Contact forces on a line: energy bounds for AABBC with masses 1 : 1 : 2

Particles on a continuous line, at zero total momentum, have H = Σpᵢ²/2mᵢ − Σgᵢⱼ δ(xᵢ − xⱼ), with ħ = 1, masses m_A = 1, m_B = 1 and m_C = 2, and couplings g_AA = 1, g_AB = 1, g_AC = 2, g_BB = 0 and g_BC = 1. Like particles are bosons. Bound the bottom E of the spectrum of AABBC, and test its stability.

Bounds given as decimals are rounded outwards (lower ones down, upper ones up), and decimal values of ε down. Percentages come from the printed numbers.

Pairs. If the kinetic energy is shared out as Σaᵢⱼpᵢⱼ², with pᵢⱼ conjugate to xᵢ − xⱼ, each attractive pair contributes at least −g²/4a. With μ the reduced mass, the naive a = 1/(8μ) drops the pairs' overall motion, and Hall and Post's a = (mᵢ + mⱼ)/(2μΣm) does not. Their optimized version also mixes spectators' momenta into each pᵢⱼ (particles are numbered alphabetically). Percentages are gaps to the best upper bound, relative to its size.
The attractive pairs AA, AB, AC and BC get a = (1/4, 1/4, 3/16, 3/16) and E ≥ −1 + 4 × (−1) + 2 × (−16/3) + 2 × (−4/3) = −55/3 (138%), or a = (1/3, 1/3, 3/8, 3/8) and E ≥ −3/4 + 4 × (−3/4) + 2 × (−8/3) + 2 × (−2/3) = −125/12 (35%). With p₁₂ = (p₁ − p₂)/2, p₁₃ = (p₁ − p₃)/2 + (27/224)p₂ + (9/56)p₄ + (33/224)p₅, p₁₅ = (p₁ − p₅)/2 − (12/61)p₂ − (9/61)(p₃ + p₄) and p₃₅ = (p₃ − p₅)/2 − (51/188)(p₁ + p₂) − (27/94)p₄, the shares can be a = (0.30980, 0.34522, 0.50611, 0.32025), rounded down, and E ≥ −9.217 (19%).

Orderings. Cut space into the orderings of the particles, and split each contact's g into shares y and y′ for the two orderings that meet there. In one ordering, give the particles numbers u that step up by y from left to right. Completing the squares |∂ᵢΨ + 2mᵢuᵢΨ|², with Σmu shifted to 0, absorbs those shares and leaves the energy ε = −2[Σmu² − (Σmu)²/Σm], so E ≥ min ε. One choice is y = g/2. Another is Barta's, 2mᵢuᵢ = −∂ᵢ ln ψ for ψ = exp(−Σκᵢⱼ|xᵢ − xⱼ|) with κ = μg, and then ε is ψ's local energy. Mirror images are counted together.
Here κ = 1/2 (AA), 1/2 (AB), 4/3 (AC), 0 (BB) and 2/3 (BC).
ordering | ε for y = g/2 | 2mu from ψ | its ε
AABBC | −41/12 | −17/6, −11/6, 1/3, 1/3, 4 | −353/36
AABCB | −65/12 | −17/6, −11/6, 1/3, 8/3, 5/3 | −107/12
AACBB | −27/4 | −17/6, −11/6, 4/3, 5/3, 5/3 | −107/12
ABABC | −20/3 | −17/6, −2/3, −5/6, 1/3, 4 | −311/36
ABACB | −29/3 | −17/6, −2/3, −5/6, 8/3, 5/3 | −31/4
ABBAC | −7 | −17/6, −2/3, −2/3, 1/6, 4 | −305/36
ABBCA | −14/3 | −17/6, −2/3, −2/3, 4/3, 17/6 | −107/12
ABCAB | −26/3 | −17/6, −2/3, 0, 11/6, 5/3 | −263/36
ABCBA | −5 | −17/6, −2/3, 0, 2/3, 17/6 | −305/36
ACABB | −10 | −17/6, −4/3, 5/6, 5/3, 5/3 | −91/12
ACBAB | −23/3 | −17/6, −4/3, 2/3, 11/6, 5/3 | −31/4
BAABC | −20/3 | −5/3, −11/6, −5/6, 1/3, 4 | −269/36
BAACB | −29/3 | −5/3, −11/6, −5/6, 8/3, 5/3 | −79/12
BABAC | −32/3 | −5/3, −11/6, −2/3, 1/6, 4 | −263/36
BACAB | −13 | −5/3, −11/6, 0, 11/6, 5/3 | −221/36
BBAAC | −101/12 | −5/3, −5/3, −5/6, 1/6, 4 | −257/36
Halving is limited by BACAB, where u = (0, 1/2, 3/2, 5/2, 3) and E ≥ −2[20 − 9²/6] = −13 (68%). Barta's choice is limited by AABBC, and gives E ≥ −353/36 (27%).

Best shares. Maximizing min ε, with y + y′ ≥ g at each contact, is a convex problem, whose solution is rounded here. The last column compares its multipliers with the orderings' probabilities in the best one-term trial state, each rounded so that they add up to 1.
ordering | y | ε | probability
AABBC | 0.5, 0.931, 0, 0.737 | −7.739 | 0.032 / 0.027
AABCB | 0.5, 0.905, 0.511, 0.263 | −7.741 | 0.066 / 0.061
AACBB | 0.5, 1.127, 0.489, 0 | −7.740 | 0.086 / 0.079
ABABC | 0.883, 0.069, 0.586, 0.719 | −7.745 | 0.038 / 0.034
ABACB | 0.863, 0.095, 1.029, 0.281 | −7.735 | 0.077 / 0.076
ABBAC | 0.919, 0, 0.414, 0.939 | −7.740 | 0.039 / 0.036
ABBCA | 0.955, 0, 0.622, 1.061 | −7.741 | 0.057 / 0.053
ABCAB | 0.905, 0.415, 0.971, 0.04 | −7.739 | 0.089 / 0.093
ABCBA | 0.96, 0.378, 0.378, 0.96 | −7.733 | 0.032 / 0.031
ACABB | 1.003, 0.873, 0.35, 0 | −7.732 | 0.086 / 0.084
ACBAB | 1.037, 0.585, 0.65, 0.045 | −7.744 | 0.079 / 0.080
BAABC | 0.117, 0.5, 0.654, 0.696 | −7.739 | 0.050 / 0.051
BAACB | 0.137, 0.5, 1.065, 0.304 | −7.738 | 0.100 / 0.114
BABAC | 0.081, 0.592, 0.346, 0.963 | −7.738 | 0.053 / 0.054
BACAB | 0.095, 0.935, 0.935, 0.095 | −7.741 | 0.059 / 0.070
BBAAC | 0, 0.408, 0.5, 0.997 | −7.740 | 0.057 / 0.057
So E ≥ −7.745, and with six decimals in y, E ≥ −7.739 (0.30%, 0.1 s).

Upper bounds. The state exp(−Σ c × gap between neighbours) is continuous if each rate c depends only on the two groups that the gap separates, and an ordering then has weight Π1/c, as does its mirror image.
Barta's ψ has c = 17/6 (A|ABBC), 5/3 (B|AABC), 4 (C|AABB), 14/3 (AA|BBC), 7/2 (AB|ABC), 25/6 (AC|ABB), 10/3 (BB|AAC) and 13/3 (BC|AAB), and the weighted mean of its ε gives E ≤ −7.667. Rates (2.7, 1.8, 4, 4.5, 3.6, 4.2, 3.4, 4.4) give −7.703, and a sum of six such terms gives −7.716 (6.7 s).

Result. The same method bounds the fragments, whose energies are the break-up thresholds. For the whole cluster, −7.739 ≤ E ≤ −7.716. The thresholds obey E(AABC) ≥ −5.631, E(AAC) + E(BB) ≥ −3.622, E(ABBC) ≥ −3.460 and E(ABC) + E(AB) ≥ −2.621, and the rest are no lower than the last, so AABBC is stable by at least 2.0.